Heat-bath dynamics of the paths of a 3-state Markov chain

A doubly infinite sequence of the letters a, b, c is a stationary Markov chain, whose transition matrix is [[2,0,2], [4,0,0], [2,1,1]]/4. At rate 1 each site is redrawn given all the others. Bound the generator's gap Δ in equilibrium.

All bounds are rounded outwards (lower ones down, upper ones up). The percentage width comes from the printed bounds, as does the percentage after “at least”, which is rounded down.

Minus the generator is H = Σhᵢ, with projectors hᵢ = 1 − (conditional average over site i). In each context, with a dot for that site, the odds of a:b:c are
1:0:1 in a·a
2:0:1 in a·c
2:2:1 in c·a
4:0:1 in c·c
Elsewhere its value is forced.
The moves connect all fillings of 3 or more sites, so only constants are invariant.

On 2 free sites (in parentheses) between fixed ones, the nonzero blocks of H are
a(aa,ac,ca,cb,cc)a: [[30,−15,−15,0,0], [−15,25,0,0,−10], [−15,0,33,−12,−6], [0,0,−12,18,−6], [0,−20,−12,−12,44]]/30, eigenvalues 0, 1/2, 1, 3/2, 2
a(aa,ac,ca,cc)c: [[25,−10,−15,0], [−20,30,0,−10], [−15,0,21,−6], [0,−20,−24,44]]/30, characteristic polynomial x(x − 2)(45x² − 90x + 44), eigenvalues 0, (15 − √5)/15, (15 + √5)/15, 2
a(ac,cc)b (and 3 more with this spectrum): [[1,−1], [−2,2]]/3, eigenvalues 0, 1
c(aa,ac,ba,ca,cb,cc)a: [[11,−5,−4,−2,0,0], [−5,7,0,0,0,−2], [−4,0,6,−2,0,0], [−4,0,−4,14,−4,−2], [0,0,0,−4,6,−2], [0,−8,0,−4,−4,16]]/10, characteristic polynomial x(x − 2)(5x² − 10x + 4)(25x² − 50x + 17), eigenvalues 0, (5 − 2√2)/5, (5 − √5)/5, (5 + √5)/5, (5 + 2√2)/5, …
c(aa,ac,ba,ca,cc)c: [[14,−5,−6,−3,0], [−10,13,0,0,−3], [−6,0,9,−3,0], [−6,0,−6,15,−3], [0,−12,0,−12,24]]/15, characteristic polynomial x(x − 1)(x − 2)(15x² − 30x + 13), eigenvalues 0, (15 − √30)/15, 1, (15 + √30)/15, 2

A short certificate, checked exactly, is M = 0.35{h₁,h₂} + 0.65{h₂,h₃} + {h₁,h₃} + ΣᵢΣ_P aᵢ(P) Pᵢ ≥ 0, where h = ΣP, with one projector P for each context:
context | a₁, a₂, a₃ | 1 − Σa
a·a | 0.15, 0.52, 0.14 | 0.19
a·c | 0.15, 0.53, 0.13 | 0.19
c·a | 0.15, 0.34, 0.32 | 0.19
c·c | 0.1, 0.55, 0.16 | 0.19
The anticommutators have total weight 1 at each distance up to 2, as in H², and farther terms commute and have products ≥ 0. So the translates of M add up to at most H² − 0.19H, and Δ ≥ 0.19.

The transfer matrix on a, b, c is [[2,0,2], [4,0,0], [2,1,1]]/4. From (x − 1)(8x² + 2x + 1) = 0 its top eigenvalue is 1, with left vector (6, 1, 4) and right (1, 1, 1). So P(aa) = 3/11, P(ac) = 3/11, P(ba) = 1/11, P(ca) = 2/11, P(cb) = 1/11, P(cc) = 1/11.

Upper bounds. A test function Σₓe^(ikx)uₓ gives Δ ≤ f/S, its Dirichlet form over its variance, per site. Below, [w] is 1 where the string w occurs and 0 elsewhere. For u = [b] − [c] at k = 2π/3, f sums probability × rate × |change|² over one direction of each move that contributes: (b→a) 1/11 × 2/5 × 1; a(c→a)a 3/22 × 1/2 × 1; a(c→a)c 3/44 × 2/3 × 1; c(c→a)a 1/22 × 2/5 × 1; c(c→a)c 1/44 × 4/5 × 1; c(c→b)a 1/22 × 2/5 × 4. S is the Fourier sum of the covariances at all distances. The best few distinct bounds from each length of string, with k the best multiple of π/2 or π/3 for each u:
u | mean | covariance at distance 0, 1, … | k | S | f | Δ ≤
[b] | 1/11 | 10/121, −1/121, −1/121 | 2π/3 | 50/473 | 3/55 | 129/250
[c] | 4/11 | 28/121, −5/121, −9/484 | 2π/3 | 148/473 | 37/220 | 43/80
[a] − [c] | 2/11 | 106/121, −15/121, −19/242 | 2π/3 | 546/473 | 36/55 | 258/455
[b] − [c] | −3/11 | 46/121, −9/121, −7/242 | 2π/3 | 246/473 | 57/220 | 0.499
[ac] | 3/11 | 24/121, −9/121, −3/484 | 2π/3 | 144/473 | 49/220 | 0.732
[ba] | 1/11 | 10/121, −1/121, −1/121 | 2π/3 | 50/473 | 3/55 | 129/250
[acb] | 3/44 | 123/1936, −9/1936, −9/1936 | 2π/3 | 309/3784 | 5/88 | 215/309
[cba] | 1/11 | 10/121, −1/121, −1/121 | 2π/3 | 50/473 | 3/55 | 129/250
Optimizing u on 2, 3, 4, 5, 6 sites (3, 7, 16, 35, 77 parameters, 0.05 s) gives Δ ≤ 0.330, 0.3123, 0.3107, 0.3104, 0.31031 at k = 5π/8.

Lower bounds. Let εₘ be the least nonzero level of m consecutive terms with the worst fixed boundary. Terms more than 1 apart commute, so their products are ≥ 0, and ‖h‖ ≤ 1. Squaring the block and adding its translates, as Knabe did, then gives Δ ≥ (mεₘ − 1)/(m − 1). Gosset and Mozgunov's weights j(m + 1 − j) on the terms give (ε₇ − 1/12) at m = 7. More flexibly, a semidefinite program makes Σᵢⱼhᵢhⱼ/(m − |i − j|) − γΣhᵢ/m + Y⊗1 − 1⊗Y ≥ 0 on the block, where Y acts on the excited states of m − 1 terms, within each class of strings that they connect. Over all translates Y cancels and only distant products are missing, so H² ≥ γH and Δ ≥ γ.
m | largest matrix | εₘ ≥ | that boundary | Knabe | Gosset–Mozgunov | unknowns in Y | γ | seconds
2 | 6 | 0.4343 | c…a | none | none | 6 | 0.0486 | 0.03
3 | 13 | 0.3457 | c…a | 0.0185 | 0.0634 | 45 | 0.271 | 0.04
4 | 29 | 0.3456 | c…a | 0.127 | 13/75 | 257 | 0.297 | 0.08
5 | 64 | 0.3408 | a…a | 0.176 | 0.2165 | 1336 | 0.3062 | 0.8
6 | 141 | 0.3245 | c…a | 0.1894 | 0.225 | 6686 | 0.30931 | 47
7 | 311 | 0.3282 | c…c | 0.216 | 0.244 | – | not run | 0.2

What mattered at m = 5. Each version of that inequality is limited by a worst block state (uncertified), whose products at distance 0, 1, … add up to about the best γ, in units of its energy. With Y = 0 it has 5, 16, 25, 35, 19% of its energy on successive terms, whereas Y forces equal shares.
version | % of its energy in the leading contexts | products by distance | γ
Y = 0 | c·a: 59, a·a: 22, a·c: 14, c·c: 5 | 1.000, −0.851, 0.039, 0.002, 0.0001 | 0.190
no products beyond distance 1 | c·a: 60, a·a: 22, a·c: 13, c·c: 5 | 1.000, −0.837 | 0.162
full | c·a: 61, a·a: 21, a·c: 13, c·c: 5 | 1.000, −0.752, 0.052, 0.006, 0.0004 | 0.3062

So 0.30931 ≤ Δ ≤ 0.31031, a width of 0.32% of the upper bound. The level ε₇ exceeds Δ by at least 5.7%.